Lower bounds from smaller clusters, for charges (+2, −1, −2, +2) of masses (∞, 10, 5, 1) in a plane

Four point charges move in a continuous plane, with H = Σ pᵢ²/2mᵢ + Σᵢ<ⱼ qᵢqⱼ/rᵢⱼ and ħ = 1. Particles 1 to 4 have charges +2, −1, −2, +2 and masses ∞, 10, 5, 1. E is the bottom of the spectrum. Labels such as 12 name groups of particles. Bound E by splitting H.

Bounds are rounded outwards (lower ones down, upper ones up). Gaps, and percentages of them, come from the printed numbers.

If H is split into pieces, E is at least the sum of their ground energies. An attraction −g/r with kinetic energy νk²/2, where the momentum k is conjugate to the separation, has the ground energy −2g²/ν. An isolated pair has ν = 1/mᵢ + 1/mⱼ:
attracting pairs | g | ν | energy alone
12 | 2 | 0.1 | −80
13 | 4 | 0.2 | −160
24 | 2 | 1.1 | −80/11
34 | 4 | 1.2 | −80/3

Drop the repulsions (14, 23) and divide each particle's kinetic energy equally among its attractions. Rounded down, the pairs get ν₁₂ = 0.05; ν₁₃ = 0.1; ν₂₄ = 0.55; ν₃₄ = 0.6, so E ≥ −2[4/0.05 + 16/0.1 + 4/0.55 + 16/0.6] ≥ −547.88. Better, particle 2 gives all to 12; 3 gives all to 13; 4 gives 0.33 to 24 and 0.67 to 34. Then ν₁₂ = 0.1; ν₁₃ = 0.2; ν₂₄ = 0.33; ν₃₄ = 0.67, and E ≥ −2[4/0.1 + 16/0.2 + 4/0.33 + 16/0.67] ≥ −312.01.

Any combination Σcₙpₙ with cⱼ − cᵢ = 1 (and c₁ = 0) is conjugate to the separation of i and j. A semidefinite program picks
k₁₂ = p₂ + 0.002p₃ + 0.142p₄, ν₁₂ = 0.0984
k₁₃ = 0.002p₂ + p₃ + 0.182p₄, ν₁₃ = 0.1972
k₂₄ = −0.06p₂ + 0.013p₃ + 0.94p₄, ν₂₄ = 0.372
k₃₄ = 0.01p₂ − 0.058p₃ + 0.942p₄, ν₃₄ = 0.743
To three decimals, Σνk² is 0.1p₂² + 0.2p₃² + 0.997p₄², and twice the kinetic energy is 0.1p₂² + 0.2p₃² + p₄². Unrounded, the latter minus the former is positive semidefinite. So E ≥ −2[4/0.0984 + 16/0.1972 + 4/0.372 + 16/0.743] ≥ −308.15.

A triple can also keep part of a repulsion. Each takes a positive part of the kinetic form, which fixes its three ν (rounded here, with their shares of the isolated values; the rest of each is spent in triples that lack that pair). Its energy is at least inf (hφ)/φ for its Hamiltonian h and any φ > 0 (Barta). Here log φ is a polynomial of 255 terms in compactified distances, and Bernstein expansions verify the infimum. With optimized shares:
123: potential −1.78/r₁₂ − 2.68/r₁₃ + 2/r₂₃, with ν₁₂ = 0.08266 (83%), ν₁₃ = 0.13031 (65%), ν₂₃ = 0.20158 (67%). Its pair 13 alone would have −110.2, and the triple is above −112.596.
124: potential −0.22/r₁₂ − 2/r₂₄ + 0.64/r₁₄, with ν₁₂ = 0.01688 (17%), ν₂₄ = 0.64843 (59%), ν₁₄ = 0.54893 (55%). Its pair 24 alone would have −12.34, and the triple is above −12.683.
134: potential −1.32/r₁₃ − 4/r₃₄ + 3.36/r₁₄, with ν₁₃ = 0.06964 (35%), ν₃₄ = 0.60230 (50%), ν₁₄ = 0.42108 (42%). Its pair 34 alone would have −53.13, and the triple is above −53.718.
No attraction goes to 234. So E ≥ −112.596 − 12.683 − 53.718 ≥ −179.00.

From above, 200 correlated Gaussians give E ≤ −173.01, in ball arithmetic. Relative to that energy:
pieces | E ≥ | gap | seconds
pairs, equal shares | −547.88 | 217% | –
pairs, tuned shares | −312.01 | 80% | –
pairs, mixed momenta | −308.15 | 78% | 0.03
triples | −179.00 | 3.5% | 71
Thus −179.00 ≤ E ≤ −173.01, from the row for triples. Triples close 96% of the gap that pairs leave.

The rest is uncertified. The triples' own trial energies add up to −177.00, so up to about 33% of their gap comes from bounding them, and the rest from the splitting. With the repulsions dropped, the best triples would give about −303. In the Gaussian state the repulsion is 28.2 (14) and 51.6 (23), or 59% of the pairs' gap of 135.14. Each triple's mean in that state exceeds its bound. The last column is the loss, relative to |E|, of the best splitting without that triple and its copies.
triple | mean | excess, over all copies | loss without it
123 | −110.867 | 1.729 | 38%
124 | −10.854 | 1.829 | 0.74%
134 | −51.289 | 2.429 | 21%

The relaxations' optimal ⟨1/r⟩, beside the Gaussian state's:
pairs | coupling | pairs' optimum | triples' optimum | Gaussians
12 | −2 | 81.3 | 42 | 44.5
13 | −4 | 81.1 | 72 | 73.1
14 | +4 | dropped | 7.1 | 7.04
23 | +2 | dropped | 22 | 25.8
24 | −2 | 21.5 | 10 | 7.45
34 | −4 | 21.5 | 8.8 | 7.36